The equation of state of the Hubbard model on a chain with triangles, four-rings, hexagons and five sites per cell

Spin-½ electrons move on an infinite one-dimensional lattice with sites A, B, C, D and E in each cell. Each cell's bonds, with the far end's cell offset in brackets, are of four types:
  α: A–B
  β: A–C, A–E, B–C, B–E
  γ: C–D, D–E
  δ: A–D(1), D–B(1)
Coordination numbers are 4 for A, B and D, and 3 for C and E.

  H = −Σ_bonds t T_ij + Σ_sites U d_i,

with T_ij = Σ_σ (c†_iσ c_jσ + h.c.), n_i = n_i↑ + n_i↓ and d_i = n_i↑ n_i↓. Here t = 1 and U = 4. Let e(n) be the ground-state energy per site at n electrons per site. What do bounds on it prove about the chemical potential, the charge gap at n = 6/5 and phase separation?

Bounds are rounded outwards (lower ones down, upper ones up), and the lines' intercepts down. Percentages come from the printed numbers.

Lower bounds come from Anderson's argument. In a symmetry-averaged state equivalent terms have equal means, so one cell of H − μ Σ n_i has the same mean as any cluster operator h with the same total coefficient for each type of term. That mean is at least the lowest level of h over all particle numbers, or the sum of these if several clusters share h. The equivalent sites are A ~ B and C ~ E. The coefficients are optimized on the sites A0 B0 C0 D0 (I) and A0 B0 C0 D1 (II), and then on A0 D0 A1 B1 C1 D1 E1 B2, there with T_ij and S_i·S_j allowed on further pairs (S_i the spin at i), in 8 s a point. Sites are named by position, so B1 is site B of cell 1. Upper bounds are from matrix-product states of bond dimension up to 56. The gap between the two is given relative to the energy that the upper bound gains over uncorrelated sites, filled at random so as to minimize just the on-site terms.

At n = 6/5, with sites numbered from 1 as listed, the coefficients on four sites, at μ = 3.44, round to
  h on I = −0.23 T_12 − 2.86(T_13 + T_23)/2 − 2 T_34 + 1.56(d_1 + d_2)/2 + 7.27 d_3 + 1.95 d_4 − 1.18(n_1 + n_2)/2 − 6.23 n_3 − 1.19 n_4.
  h on II = −0.77 T_12 − 0.87 T_13 − 0.27 T_23 − 2 T_14 + 5.9 d_1 + 0.54 d_2 + 0.73 d_3 + 2.05 d_4 − 5.23 n_1 − 0.47 n_2 − 0.65 n_3 − 2.25 n_4.
With 0, 1, 2, … electrons the lowest levels are about 0.00, −7.48, −11.45, −12.25, −12.564, −12.565, −12.23, −10.00, −6.42 on I; 0.00, −6.43, −10.43, −11.41, −12.106, −12.103, −11.81, −10.57, −7.98 on II. The proved minima give e ≥ [−12.5650 − 12.1060 + 3.44 × 6]/5 ≥ −0.807. A separate certificate, not shown, has less rounded coefficients, and its own minima over all particle numbers give −0.806.

The table's other lower bounds, including all those on 8 sites, come from separate certificates that are not shown. Unless stated otherwise, what follows uses the better lower bound in each row. Each certificate holds at every density, as a line of slope μ below e(n).
n | lower bound, 4 sites | lower bound, 8 sites | upper bound | uncorrelated sites | gap | the better bound's line
1/5 | −0.730 | −0.705 | −0.651 | 0 | 8.3% | −0.041 − 3.323n
2/5 | −1.345 | −1.148 | −1.087 | 0 | 5.6% | −0.611 − 1.343n
3/5 | −1.640 | −1.267 | −1.191 | 0 | 6.4% | −1.482 + 0.357n
4/5 | −1.594 | −1.149 | −1.052 | 0 | 9.2% | −1.658 + 0.636n
1 | −1.331 | −0.851 | −0.757 | 0 | 12% | −3.373 + 2.522n
6/5 | −0.806 | −0.296 | −0.175 | 0.800 | 12% | −4.042 + 3.121n
7/5 | 0.156 | 0.488 | 0.573 | 1.600 | 8.3% | −5.811 + 4.499n
8/5 | 1.325 | 1.461 | 1.527 | 2.400 | 7.6% | −6.69 + 5.094n
9/5 | 2.616 | 2.640 | 2.661 | 3.200 | 3.9% | −9.19 + 6.572n
Exactly, e(0) = 0 and e(2) = 4.

Since e is convex, its slopes on either side of n lie between those of any chords to a lower and a higher density. The best chords give:
  n = 1/5: μ ≥ (−0.705 − 0)/0.2 ≥ −3.53 and μ ≤ (−1.087 + 0.705)/0.2 ≤ −1.91
  n = 2/5: μ ≥ (−1.148 + 0.651)/0.2 ≥ −2.49 and μ ≤ (−1.191 + 1.148)/0.2 ≤ −0.21
  n = 3/5: μ ≥ (−1.267 + 1.087)/0.2 ≥ −0.90 and μ ≤ (−1.052 + 1.267)/0.2 ≤ 1.08
  n = 4/5: μ ≥ (−1.149 + 1.191)/0.2 ≥ 0.21 and μ ≤ (−0.757 + 1.149)/0.2 ≤ 1.96
  n = 1: μ ≥ (−0.851 + 1.052)/0.2 ≥ 1.00 and μ ≤ (−0.175 + 0.851)/0.2 ≤ 3.38
  n = 6/5: μ ≥ (−0.296 + 0.757)/0.2 ≥ 2.30 and μ ≤ (0.573 + 0.296)/0.2 ≤ 4.35
  n = 7/5: μ ≥ (0.488 + 0.175)/0.2 ≥ 3.31 and μ ≤ (1.527 − 0.488)/0.2 ≤ 5.20
  n = 8/5: μ ≥ (1.461 − 0.573)/0.2 ≥ 4.44 and μ ≤ (2.661 − 1.461)/0.2 ≤ 6.00
  n = 9/5: μ ≥ (2.640 − 1.527)/0.2 ≥ 5.56 and μ ≤ (4 − 2.640)/0.2 ≤ 6.80
The charge gap at n = 6/5, the jump of the slope, is at most 4.35 − 2.30 = 2.05. Chords cannot show that it is positive.

If two densities coexist, e is linear between them. That rules out these pairs, and any that enclose them:
  0 and 2/5: mixed with weights 1/2 and 1/2, they have energy at least −0.574, but e(1/5) ≤ −0.651;
  1/5 and 3/5: mixed with weights 1/2 and 1/2, they have energy at least −0.986, but e(2/5) ≤ −1.087;
  2/5 and 4/5: mixed with weights 1/2 and 1/2, they have energy at least −1.149, but e(3/5) ≤ −1.191;
  4/5 and 6/5: mixed with weights 1/2 and 1/2, they have energy at least −0.723, but e(1) ≤ −0.757;
  6/5 and 8/5: mixed with weights 1/2 and 1/2, they have energy at least 0.582, but e(7/5) ≤ 0.573;
  7/5 and 9/5: mixed with weights 1/2 and 1/2, they have energy at least 1.564, but e(8/5) ≤ 1.527;
  8/5 and 2: mixed with weights 1/2 and 1/2, they have energy at least 2.730, but e(9/5) ≤ 2.661.

At a given μ the density minimizes e − μn. A line a + sn and a trial value Φ of e − μn then require a + (s − μ)n ≤ Φ.
  At μ = −1.5 the state with n = 2/5 reaches −0.487, so n ≥ (−0.487 + 0.041)/(−3.323 + 1.5) ≥ 0.24 and n ≤ (−0.487 + 1.482)/(0.357 + 1.5) ≤ 0.54.
  At μ = 0.5 the state with n = 3/5 reaches −1.491, so n ≥ (−1.491 + 0.611)/(−1.343 − 0.5) ≥ 0.47 and n ≤ (−1.491 + 3.373)/(2.522 − 0.5) ≤ 0.94.
  At μ = 2.5 the state with n = 1 reaches −3.257, so n ≥ (−3.257 + 1.658)/(0.636 − 2.5) ≥ 0.85 and n ≤ (−3.257 + 4.042)/(3.121 − 2.5) ≤ 1.27.
  At μ = 4.5 the state with n = 7/5 reaches −5.727, so n ≥ (−5.727 + 4.042)/(3.121 − 4.5) ≥ 1.22 and n ≤ (−5.727 + 6.690)/(5.094 − 4.5) ≤ 1.63.